Casimir bounds for a Heisenberg magnet on a tree of eight sites

Site i has spin sᵢ and spin vector Sᵢ (ħ = 1). Enclose the lowest eigenvalue E₀ of
  (a) H = 3S₁·S₂ − S₂·S₃ + 3S₃·S₄ + 3S₃·S₅ + 3S₅·S₆ − S₅·S₇ + 3S₇·S₈, with all spins 1/2
  (b) H = S₁·S₂ + S₂·S₃ + S₃·S₄ + S₃·S₅ + S₅·S₆ + S₅·S₇ + S₇·S₈, with all spins 1/2
  (c) H = S₁·S₂ + S₂·S₃ + 3S₃·S₄ + S₃·S₅ + 3S₅·S₆ + S₅·S₇ + S₇·S₈, with spin 5/2 on sites 1, 3, 4, 5, 6 and 8; 1/2 on sites 2 and 7

Bounds are rounded outwards (lower ones down, upper ones up). Percentages come from the rounded numbers as printed.

(a) Giving each term its own lowest eigenvalue, E₀ ≥ −47/4. Larger blocks can do better, and the addition of angular momenta solves some of them.

If the spins of two groups of sites add up to p ≥ q, the scalar product of their spin vectors is at least −q(p + 1). Allowing stars (a site with some of its neighbours), write H as the sum of the left sides in
  −S₂·S₃ ≥ −1/4
  −S₅·S₇ ≥ −1/4
  3S₁·S₂ ≥ −3·(1/2)·(3/2) = −9/4
  3S₅·S₆ ≥ −9/4
  3S₇·S₈ ≥ −9/4
  3S₃·(S₄ + S₅) ≥ −3·(1/2)·2 = −3
So E₀ ≥ −41/4 = −10.25.

For an upper bound, take 3a + b, where a = (1,2)(3,4)(5,6)(7,8), b = (1,2)(3,5)(4,6)(7,8) are products of singlets (↑↓ − ↓↑)/√2. Between two of them, Sᵢ·Sⱼ is −3/4 or 3/4 times the overlap if their bonds link i to j in an odd or even number of steps, and otherwise 0. So
  ⟨a|H|a⟩ = (3/4)(−3 − 3 − 3 − 3) = −9
  ⟨a|b⟩ = 1/2, ⟨a|H|b⟩ = (3/8)(−3 − 3 − 3 − 3 − 3) = −45/8
  ⟨b|H|b⟩ = (3/4)(−3 − 3 − 3) = −27/4
and ⟨H⟩ = [9·(−9) + 6·(−45/8) − 27/4]/[9 + 6·(1/2) + 1] = −243/26 ≤ −9.3461.

Hence −10.25 ≤ E₀ ≤ −9.3461, a gap of 9.7% of the trial energy's depth below the spectrum's mean (at 0). Numerically (uncertified) E₀ ≈ −9.4028, so the lower bound has 94% of the slack.

(b) Term by term, E₀ ≥ −21/4.

Allowing stars, write H as the sum of the left sides in
  S₃·S₄ ≥ −(1/2)·(3/2) = −3/4
  S₇·S₈ ≥ −3/4
  S₂·(S₁ + S₃) ≥ −(1/2)·2 = −1
  S₅·(S₃ + S₆ + S₇) ≥ −(1/2)·(5/2) = −5/4
So E₀ ≥ −15/4 = −3.75.

For an upper bound, take 2a + b + c − d, where a = (1,2)(3,4)(5,6)(7,8), b = (1,2)(3,4)(5,7)(6,8), c = (1,2)(3,5)(4,6)(7,8), d = (1,4)(2,3)(5,6)(7,8). So
  ⟨a|H|a⟩ = (3/4)(−1 − 1 − 1 − 1) = −3
  ⟨a|b⟩ = 1/2, ⟨a|H|b⟩ = (3/8)(−1 − 1 − 1 − 1 − 1) = −15/8
  ⟨a|c⟩ = 1/2, ⟨a|H|c⟩ = (3/8)(−1 − 1 − 1 − 1 − 1) = −15/8
  ⟨a|d⟩ = −1/2, ⟨a|H|d⟩ = (−3/8)(−1 − 1 − 1 − 1 − 1) = 15/8
  ⟨b|H|b⟩ = (3/4)(−1 − 1 − 1) = −9/4
  ⟨b|c⟩ = 1/4, ⟨b|H|c⟩ = (3/16)(−1 − 1 − 1 − 1 − 1 − 1) = −9/8
  ⟨b|d⟩ = −1/4, ⟨b|H|d⟩ = (−3/16)(−1 − 1 − 1 − 1 − 1 − 1) = 9/8
  ⟨c|H|c⟩ = (3/4)(−1 − 1 − 1) = −9/4
  ⟨c|d⟩ = −1/4, ⟨c|H|d⟩ = (−3/16)(−1 − 1 − 1 − 1 − 1 − 1) = 9/8
  ⟨d|H|d⟩ = (3/4)(−1 − 1 − 1) = −9/4
and ⟨H⟩ = [4·(−3) + 4·(−15/8) + 4·(−15/8) − 4·(15/8) − 9/4 + 2·(−9/8) − 2·(9/8) − 9/4 − 2·(9/8) − 9/4]/[4 + 4·(1/2) + 4·(1/2) − 4·(−1/2) + 1 + 2·(1/4) − 2·(−1/4) + 1 − 2·(−1/4) + 1] = −96/29 ≤ −3.3103.

Hence −3.75 ≤ E₀ ≤ −3.3103, a gap of 13% of the trial energy's depth below the spectrum's mean (at 0). Numerically E₀ ≈ −3.3343, so the lower bound has 95% of the slack.

(c) Term by term, E₀ ≥ −273/4.

Allowing stars, write H as the sum of the left sides in
  3S₃·S₄ ≥ −3·(5/2)·(7/2) = −105/4
  2S₅·S₆ ≥ −2·(5/2)·(7/2) = −35/2
  S₇·S₈ ≥ −(1/2)·(7/2) = −7/4
  S₂·(S₁ + S₃) ≥ −(1/2)·6 = −3
  S₅·(S₃ + S₆ + S₇) ≥ −(5/2)·(13/2) = −65/4
The shared terms add up: 2 + 1 = 3 for S₅·S₆. So E₀ ≥ −259/4 = −64.75.

For an upper bound, take the state with
  S₁ and S₂ coupled to spin 2 up, with scalar product −7/4 and ⟨S₁ᶻ⟩ = 7/3, ⟨S₂ᶻ⟩ = −1/3
  S₈ and S₇ coupled to spin 2 up, with scalar product −7/4 and ⟨S₇ᶻ⟩ = −1/3, ⟨S₈ᶻ⟩ = 7/3
  the singlets S₃·S₄ = S₅·S₆ = −35/4
The moments follow from a rule: if spins p and q are coupled to total spin S with Sᶻ = S, the first has the mean z component [S(S+1) + p(p+1) − q(q+1)]/(2S + 2). A bond between separate factors of the state gives ⟨Sᵢᶻ⟩⟨Sⱼᶻ⟩. This gives ⟨H⟩ = −7/4 + 3·(−35/4) + 3·(−35/4) − 7/4 = −56.

Hence −64.75 ≤ E₀ ≤ −56, a gap of 16% of the trial energy's depth below the spectrum's mean (at 0).